A ground-state bootstrap for a spin-½ chain with XIX, XZZ and Z terms

Each site n ∈ ℤ has a spin ½, with Pauli matrices Xₙ, Yₙ, Zₙ, and

H = Σₙ [XₙXₙ₊₂ + 0.75 XₙZₙ₊₁Zₙ₊₂ + 2 Zₙ].

Without a trial state, bound ⟨XₙZₙ₊₂⟩ and the energy per site, e, in every translation-invariant ground state.

Bounds are rounded outwards (lower ones down, upper ones up). Widths and percentages come from the printed bounds.

A ground state is stationary and no local operator A can lower its energy, so ⟨[H, A]⟩ = 0 and ⟨A†[H, A]⟩ ≥ 0. Here

[H, Xₙ] = 2i(2Yₙ + 0.75Xₙ₋₂Zₙ₋₁Yₙ + 0.75Xₙ₋₁YₙZₙ₊₁),
[H, Yₙ] = 2i(−2Xₙ + Xₙ₋₂Zₙ + ZₙXₙ₊₂ − 0.75Xₙ₋₂Zₙ₋₁Xₙ − 0.75Xₙ₋₁XₙZₙ₊₁ + 0.75ZₙZₙ₊₁Zₙ₊₂),
[H, Zₙ] = 2i(−Xₙ₋₂Yₙ − YₙXₙ₊₂ − 0.75YₙZₙ₊₁Zₙ₊₂).

A semidefinite program over locally translation-invariant density matrices on four spins gives only ⟨XₙZₙ₊₂⟩ ≥ −1. Each line adds one equation, or the real part of one inequality, rescaled and with its strings translated to the origin. It was picked for its gain and brevity, from up to 12 violated ones tried at that step. Its value at the previous optimum and the program's new bound follow.
- A = 2X₂ − iY₂ − Z₁X₂: ⟨3X₁ − 16Z₁ − 6X₁Z₂ + 16Z₁Z₂ − 8X₁X₃ − 18X₁Z₂Z₃⟩ ≥ 16 (was 0.00), and now ⟨XₙZₙ₊₂⟩ ≥ −0.727.
- A = Y₁: ⟨8X₁ − 4X₁Z₃ − 4Z₁X₃ + 3X₁X₂Z₃ + 3X₁Z₂X₃ − 3Z₁Z₂Z₃⟩ = 0 (was 8.86), and now ⟨XₙZₙ₊₂⟩ ≥ −0.537.
- A = X₁X₂ − iY₁X₂: ⟨32Z₁ + 6X₁Z₂ + 16Z₁Z₂ + 8X₁X₃ + 9X₁Z₂Z₃⟩ ≤ −16 (was −4.84), and now ⟨XₙZₙ₊₂⟩ ≥ −0.227.
- A = X₁ − iY₁: ⟨16Z₁ + 6X₁Z₂ + 8X₁X₃ + 6X₁Z₃ + 15X₁Z₂Z₃⟩ ≤ −16 (was −13.30), and now ⟨XₙZₙ₊₂⟩ ≥ −0.090.

Starting afresh from ⟨XₙZₙ₊₂⟩ ≤ 1:
- A = X₁ − iY₁: ⟨16Z₁ + 6X₁Z₂ + 8X₁X₃ + 6X₁Z₃ + 15X₁Z₂Z₃⟩ ≤ −16 (was 6.00), and now ⟨XₙZₙ₊₂⟩ ≤ 0.633.
- A = Y₁: ⟨8X₁ − 4X₁Z₃ − 4Z₁X₃ + 3X₁X₂Z₃ + 3X₁Z₂X₃ − 3Z₁Z₂Z₃⟩ = 0 (was −6.30), and now ⟨XₙZₙ₊₂⟩ ≤ 0.423.
- A = X₁Y₂: ⟨8X₁X₂ + 3X₁Z₂ − 8Y₁Y₂ − 4X₁X₂Z₃ − 4X₁Z₂X₄ − 3X₁Z₂Y₃Y₄ − 3X₁Z₂Z₃Z₄⟩ = 0 (was −1.86), and now ⟨XₙZₙ₊₂⟩ ≤ 0.409.
- A = Y₁X₂: ⟨8X₁X₂ − 8Y₁Y₂ − 4Z₁X₂X₃ − 4X₁Z₃X₄ + 3X₁Z₂X₃X₄⟩ = 0 (was 0.76), and now ⟨XₙZₙ₊₂⟩ ≤ 0.403.

Starting afresh from e ≤ 2.337:
- A = 2X₁Y₂ − iY₁Y₂: ⟨40Z₁ + 6X₁Z₂ + 16Z₁Z₂ + 24X₁X₃ + 8X₁Z₂X₃ + 21X₁Z₂Z₃ + 8Z₁X₂X₄ + 6Z₁X₂Z₃Z₄⟩ ≤ −16 (was 71.43), and now e ≤ 0.190.
- A = 2X₁ − 2iY₁ − X₁Z₂: ⟨12X₁ − 40Z₁ − 12X₁Z₂ + 32Z₁Z₂ − 40X₁X₃ − 24X₁Z₃ − 69X₁Z₂Z₃ + 12X₁Z₂Z₄ + 12X₁Z₂Z₃Z₄⟩ ≥ 64 (was −38.54), and now e ≤ −0.691.
- A = 2X₁X₂ − iX₁Y₂ − iY₁X₂: ⟨64Z₁ + 6X₁Z₂ + 32Z₁Z₂ + 8X₁X₃ + 6X₁Z₃ + 18X₁Z₂Z₃ + 3X₁Z₂Z₄ + 6X₁Z₂Z₃Z₄⟩ ≤ −32 (was −0.16), and now e ≤ −1.427.

The state may be averaged over complex conjugation and over the Pauli strings that commute with H, which settles many equations. With the remaining ones that fit the window (for single strings A within it), and the inequalities of all A on k adjacent spins, the bounds are as follows. Widths are those of e, relative to the estimate |e| ≈ 2.21024 from the trial state below.

spins | k | equations | ⟨XₙZₙ₊₂⟩ | e | width / |e| | time
3 | 1 | 1 | −0.236 to 0.446 | −2.352 to −0.967 | 63% | 0.06 s
4 | 2 | 5 | 0.123 to 0.360 | −2.342 to −1.986 | 16% | 0.2 s
5 | 3 | 22 | 0.182 to 0.220 | −2.225 to −2.131 | 4.3% | 2 s
6 | 3 | 92 | 0.187 to 0.217 | −2.222 to −2.132 | 4.1% | 31 s

A matrix-product state of bond dimension 32 has ⟨XₙZₙ₊₂⟩ = 0.2107 and proves e ≤ −2.21024. On five spins:

conditions | ⟨XₙZₙ₊₂⟩
equations only | −0.651 to 0.564
equations, k = 1 | 0.094 to 0.247
equations, k = 2 | 0.146 to 0.239
equations, k = 3 | 0.182 to 0.220
e ≤ −2.21024 only | 0.085 to 0.342
equations, k = 3, e ≤ −2.21024 | 0.202 to 0.219

The interval from commutators, of width 0.038, is 6.8 times narrower than the one from the trial energy, of width 0.257. On five spins positivity alone gives e ≥ −2.241, and commutators raise that to −2.225, closing about 52% of its gap to −2.21024. Without a trial state, the best bounds are 0.187 ≤ ⟨XₙZₙ₊₂⟩ ≤ 0.217 and −2.222 ≤ e ≤ −2.132. They come from the first table's row for six spins. The programs' certificates are not printed.